Heat-bath dynamics of the paths of a 3-state Markov chain

A doubly infinite sequence of the letters a, b, c is a stationary Markov chain, whose transition matrix is [[2,2,2], [3,2,1], [3,3,0]]/6. At rate 1 each site is redrawn given all the others. Bound the generator's gap Δ in equilibrium.

All bounds are rounded outwards (lower ones down, upper ones up). The percentage width comes from the printed bounds, as does the percentage after “at least”, which is rounded down.

Minus the generator is H = Σhᵢ, with projectors hᵢ = 1 − (conditional average over site i). In each context, with a dot for that site, the odds of a:b:c are
2:3:3 in a·a
2:2:3 in a·b
2:1:0 in a·c c·c
2:2:1 in b·a
6:4:3 in b·b
3:1:0 in b·c
2:3:0 in c·a
1:1:0 in c·b
The moves connect all fillings of 2 or more sites, so only constants are invariant.

Path coupling gives Δ ≥ κ if a one-site difference between two copies always heals faster, by κ, than it spreads. The same update rule extends to forbidden configurations, so the copies may pass through those. The difference heals at rate 1, and spreads at the total variation by which it shifts a neighbour's law. When the site beyond is a, b, c, that is:
difference | left | right | worst total
a/b | 5/56, 6/65, 1/10 | 7/40, 18/91, 1/12 | 271/910
a/c | 5/12, 7/20, 4/15 | 3/8, 3/7, 0 | 71/84
b/c | 3/7, 15/52, 1/6 | 1/5, 3/13, 1/12 | 60/91
So κ = 1 − 71/84 = 13/84.

H² is H plus anticommutators, and only nearby ones can be negative. They obey {hᵢ,hⱼ} ≥ −c(hᵢ + hⱼ), with c the largest canonical correlation below 1 between the two sites, given the rest. The leading cases, one for each nonzero value:
context | joint weights | c²
a··a | [[4,6,6], [6,6,3], [6,9,0]] | 8400x² − 1325x + 9 = 0, x = 0.151
a··b | [[4,4,6], [6,4,3], [6,6,0]] | 10192x² − 1819x + 12 = 0, x = 0.172
a··c | [[4,2,0], [6,2,0], [6,3,0]] | 5/672
b··a | [[4,6,6], [4,4,2], [2,3,0]] | 52000x² − 5505x + 36 = 0, x = 0.0989
b··b | [[6,6,9], [6,4,3], [3,3,0]] | 11830x² − 1419x + 9 = 0, x = 0.113
b··c | [[12,6,0], [12,4,0], [6,3,0]] | 1/130
c··a | [[4,6,6], [6,6,3], [0,0,0]] | 53/1200
c··b | [[4,4,6], [6,4,3], [0,0,0]] | 23/455
c··c | [[2,1,0], [3,1,0], [0,0,0]] | 1²/(3·4·5·2) = 1/120
So c ≤ 0.415: H² ≥ (1 − 2c)H gives Δ ≥ 0.17.

The transfer matrix on a, b, c is [[2,2,2], [3,2,1], [3,3,0]]/6. From (6x + 1)²(x − 1) = 0 its top eigenvalue is 1, with left vector (21, 18, 10) and right (1, 1, 1). So P(aa) = 1/7, P(ab) = 1/7, P(ac) = 1/7, P(ba) = 9/49, P(bb) = 6/49, P(bc) = 3/49, P(ca) = 5/49, P(cb) = 5/49.

Upper bounds. A test function Σₓe^(ikx)uₓ gives Δ ≤ f/S, its Dirichlet form over its variance, per site. Below, [w] is 1 where the string w occurs and 0 elsewhere. For u = [a] − [c] at k = π, f sums probability × rate × |change|² over one direction of each move that contributes: a(b→a)a 1/14 × 1/4 × 1; a(b→a)b 1/21 × 2/7 × 1; a(b→a)c 1/42 × 2/3 × 1; a(c→a)a 1/14 × 1/4 × 4; a(c→a)b 1/14 × 2/7 × 4; a(c→b)a 1/14 × 3/8 × 1; a(c→b)b 1/14 × 2/7 × 1; b(b→a)a 3/49 × 2/5 × 1; b(b→a)b 2/49 × 6/13 × 1; b(b→a)c 1/49 × 3/4 × 1; b(c→a)a 3/98 × 2/5 × 4; b(c→a)b 3/98 × 6/13 × 4; b(c→b)a 3/98 × 2/5 × 1; b(c→b)b 3/98 × 4/13 × 1; c(b→a)a 5/98 × 2/5 × 1; c(b→a)b 5/147 × 1/2 × 1; c(b→a)c 5/294 × 2/3 × 1. S is the Fourier sum of the covariances at all distances. The best few distinct bounds from each length of string, with k the best multiple of π/2 or π/3 for each u:
u | mean | covariance at distance 0, 1, … | k | S | f | Δ ≤
[a] | 3/7 | 12/49, −2/49, 1/147 | π | 12/35 | 2096/9555 | 524/819
[c] | 10/49 | 390/2401, −100/2401, 45/4802 | π | 66/245 | 0.1335 | 0.496
[a] − [c] | 11/49 | 1398/2401, −366/2401, 499/14406 | π | 1194/1225 | 0.482 | 0.495
[b] − [c] | 8/49 | 1308/2401, −162/2401, 53/7203 | π | 852/1225 | 0.495 | 0.712
[ac] | 1/7 | 6/49, −1/49, 1/294 | π | 6/35 | 43/336 | 215/288
[ca] | 5/49 | 220/2401, −25/2401, 95/14406 | π | 32/245 | 0.1179 | 0.903
[aca] | 1/14 | 13/196, −1/196, 1/147 | π | 13/140 | 3809/35280 | 293/252
[acb] | 1/14 | 13/196, −1/196, −1/196 | 2π/3 | 17/217 | 589/5880 | 1.28
Optimizing u on 2, 3, 4, 5, 6 sites (5, 14, 38, 104, 284 parameters, 0.6 s) gives Δ ≤ 0.4687, 0.46015, 0.46007, 0.46007, 0.46007 at k = π.

Lower bounds. Let εₘ be the least nonzero level of m consecutive terms with the worst fixed boundary. Terms more than 1 apart commute, so their products are ≥ 0, and ‖h‖ ≤ 1. Squaring the block and adding its translates, as Knabe did, then gives Δ ≥ (mεₘ − 1)/(m − 1). Gosset and Mozgunov's weights j(m + 1 − j) on the terms give (35/32)(ε₅ − 1/7) at m = 5. A semidefinite program also finds a γ for which H² − γH splits into positive m-term pieces and positive distant products, so Δ ≥ γ.
m | largest matrix | εₘ ≥ | that boundary | Knabe | Gosset–Mozgunov | unknowns in the program | γ | seconds
2 | 8 | 0.5857 | a…b | 0.1714 | 0.1714 | 17 | 0.324 | 0.05
3 | 22 | 0.5373 | a…b | 0.305 | 0.329 | 178 | 0.4505 | 0.1
4 | 60 | 0.5113 | a…b | 0.3484 | 0.370 | 1470 | 0.45988 | 2
5 | 164 | 0.4965 | a…b | 0.370 | 0.386 | – | not run | 0.1

So 0.45988 ≤ Δ ≤ 0.46007, a width of 0.041% of the upper bound. The level ε₅ exceeds Δ by at least 7.9%.